Critical couplings of the finite-range well 1 + 8r⁶ in two dimensions, from Birman–Schwinger traces

In the continuum in two dimensions, H = −∇² − g v(r) (ħ = 1, mass ½), with v(r) = 1 + 8r⁶ for r < 1 and v = 0 beyond. Bound states with |m| = 1 appear at couplings g₁ < g₂ < …. Bound the first two from the sums Tₙ = Σⱼ gⱼ⁻ⁿ, then repeat for |m| = 2 and for |m| = 3.

Bounds are rounded outwards (lower ones down, upper ones up). Percentages come from the printed numbers.

At zero energy the radial function is r f, with f″ + 3f′/r = −g v f and f(0) = 1. It joins 1/r at r = 1 when the Jost function D(g) = f(1) + f′(1)/2 vanishes. In f = Σ(−g)ⁿfₙ, with f₀ = 1, the step from v fₙ to fₙ₊₁ turns r^p into r^(p+2)/((p + 2)(p + 4)). With D = Σ(−g)ⁿdₙ, so that dₙ₊₁ = ∫₀¹ r v fₙ dr/2:

v f₀ = 1 + 8r⁶
f₁ = r²/8 + r⁸/10
d₁ = 1/4 + 1/2 = 3/4 = 0.75
v f₁ = r²/8 + 11r⁸/10 + 4r¹⁴/5
f₂ = r⁴/192 + 11r¹⁰/1200 + r¹⁶/360
d₂ = 1/64 + 11/200 + 1/40 = 153/1600 = 0.095625
v f₂ = r⁴/192 + 61r¹⁰/1200 + 137r¹⁶/1800 + r²²/45
f₃ = r⁶/9216 + 61r¹²/201600 + 137r¹⁸/648000 + r²⁴/28080
d₃ = 1/2304 + 61/28800 + 137/64800 + 1/2160 = 2659/518400 ≈ 0.005129244
d₄ ≈ 0.0001520540

Decimals are shown rounded, and later steps use unrounded values. D is the determinant Π(1 − g/gⱼ) of a positive kernel, so T₁ = d₁, T₂ = d₁T₁ − 2d₂, and so on by Newton's identities:

T₂ = 9/16 − 153/800 = 297/800 = 0.37125
T₃ = 891/3200 − 459/6400 + 2659/172800 = 1919/8640 ≈ 0.2221065
T₄ = 1919/11520 − 45441/1280000 + 2659/691200 − 348132283/572382720000 ≈ 0.1343178

Positivity means Tₙ^(−1/n) < g₁ < Tₙ₋₁/Tₙ. By Bonferroni's inequalities, the first zero of D cut off at order n is a lower bound for odd n and an upper one for even n. A validated node count gives 1.6518806 < g₁ < 1.6518807, and brackets give each printed bound's relative error, from the middle of that interval.

n | Tₙ^(−1/n) | Tₙ₋₁/Tₙ | zero at order n
1 | 1.33 (19%) | none | 1.33 (19%)
2 | 1.641 (0.66%) | 2.03 (23%) | 1.704 (3.2%)
3 | 1.65125 (0.038%) | 1.672 (1.2%) | 1.6495 (0.14%)
4 | 1.651834 (0.0028%) | 1.6536 (0.10%) | 1.651954 (0.0044%)

Four traces also define a 2×2 Ritz problem, (T₁ − gT₂)(T₃ − gT₄) = (T₂ − gT₃)², or g² − 34.22231g + 53.82568 = 0. Its roots G₁ ≈ 1.652632 and G₂ ≈ 32.570 give g₁ ≤ 1.65264, 2.3 times closer than T₃/T₄, and g₂ ≤ 32.6. Taking G₂⁻⁴ ≈ 8.89×10⁻⁷ out of T₄ gives g₁ ≥ 1.651837, barely above 1.651834. Taking G₁⁻² ≈ 0.36614 out of T₂ gives g₂ ≥ 13.9, which is 14% below the node count's g₂ ≈ 16.214.

For |m| = 2, the divisor is (p + 2)(p + 6) and D = f(1) + f′(1)/4:
v f₀ = 1 + 8r⁶
f₁ = r²/12 + r⁸/12
d₁ = 1/8 + 1/4 = 3/8 = 0.375
v f₁ = r²/12 + 3r⁸/4 + 2r¹⁴/3
f₂ = r⁴/384 + 3r¹⁰/560 + r¹⁶/480
d₂ = 1/192 + 3/160 + 1/96 = 11/320 = 0.034375
v f₂ = r⁴/384 + 11r¹⁰/420 + 151r¹⁶/3360 + r²²/60
f₃ = r⁶/23040 + 11r¹²/80640 + 151r¹⁸/1330560 + r²⁴/40320
d₃ = 1/9216 + 11/20160 + 151/241920 + 1/5760 = 281/193536 ≈ 0.001451926
d₄ ≈ 0.00003557032
T₂ = 9/64 − 11/160 = 23/320 = 0.071875
T₃ = 69/2560 − 33/2560 + 281/64512 = 5941/322560 ≈ 0.01841828
T₄ = 5941/860160 − 253/102400 + 281/516096 − 918803/6457651200 = 433949/89689600 ≈ 0.004838342
Then g² − 57.55861g + 204.2550 = 0, so 3.79165 ≤ g₁ ≤ 3.7995 and, from T₂, 19.6 ≤ g₂ ≤ 53.8.

For |m| = 3, the divisor is (p + 2)(p + 8) and D = f(1) + f′(1)/6:
v f₀ = 1 + 8r⁶
f₁ = r²/16 + r⁸/14
d₁ = 1/12 + 1/6 = 1/4 = 0.25
v f₁ = r²/16 + 4r⁸/7 + 4r¹⁴/7
f₂ = r⁴/640 + r¹⁰/280 + r¹⁶/616
d₂ = 1/384 + 1/105 + 1/168 = 81/4480 ≈ 0.01808036
v f₂ = r⁴/640 + 9r¹⁰/560 + 93r¹⁶/3080 + r²²/77
f₃ = r⁶/46080 + r¹²/13440 + 31r¹⁸/443520 + r²⁴/55440
d₃ = 1/23040 + 1/4480 + 31/110880 + 1/11088 = 1129/1774080 ≈ 0.0006363862
v f₃ = r⁶/46080 + r¹²/4032 + 59r¹⁸/88704 + 2r²⁴/3465 + r³⁰/6930
f₄ = r⁸/5160960 + r¹⁴/1128960 + 59r²⁰/46126080 + r²⁶/1441440 + r³²/8426880
d₄ = 1/2211840 + 1/338688 + 59/10644480 + 1/270270 + 1/1330560 = 69221/5166120960 ≈ 0.00001339903
T₂ = 1/16 − 81/2240 = 59/2240 ≈ 0.02633929
T₃ = 59/8960 − 81/17920 + 1129/591360 = 235/59136 ≈ 0.003973891
T₄ = 235/236544 − 4779/10035200 + 1129/7096320 − 69221/1291530240 ≈ 0.0006227494
Then g² − 83.50348g + 490.5575 = 0, so 6.3303 ≤ g₁ ≤ 6.359 and, from T₂, 24.9 ≤ g₂ ≤ 77.2.

In these two cases node counts give g₁ ≈ 3.79226 and 6.3331, and g₂ ≈ 23.832 and 31.317, so g₂/g₁ goes from 9.82 to 6.28 and 4.94. Bargmann's 1/T₁ now falls short of g₁ by 30% and 37%, and T₂^(−1/2) by 1.6% and 2.7%. Since 6.359 < 13.9, the first |m| = 3 level binds before the second |m| = 1 level.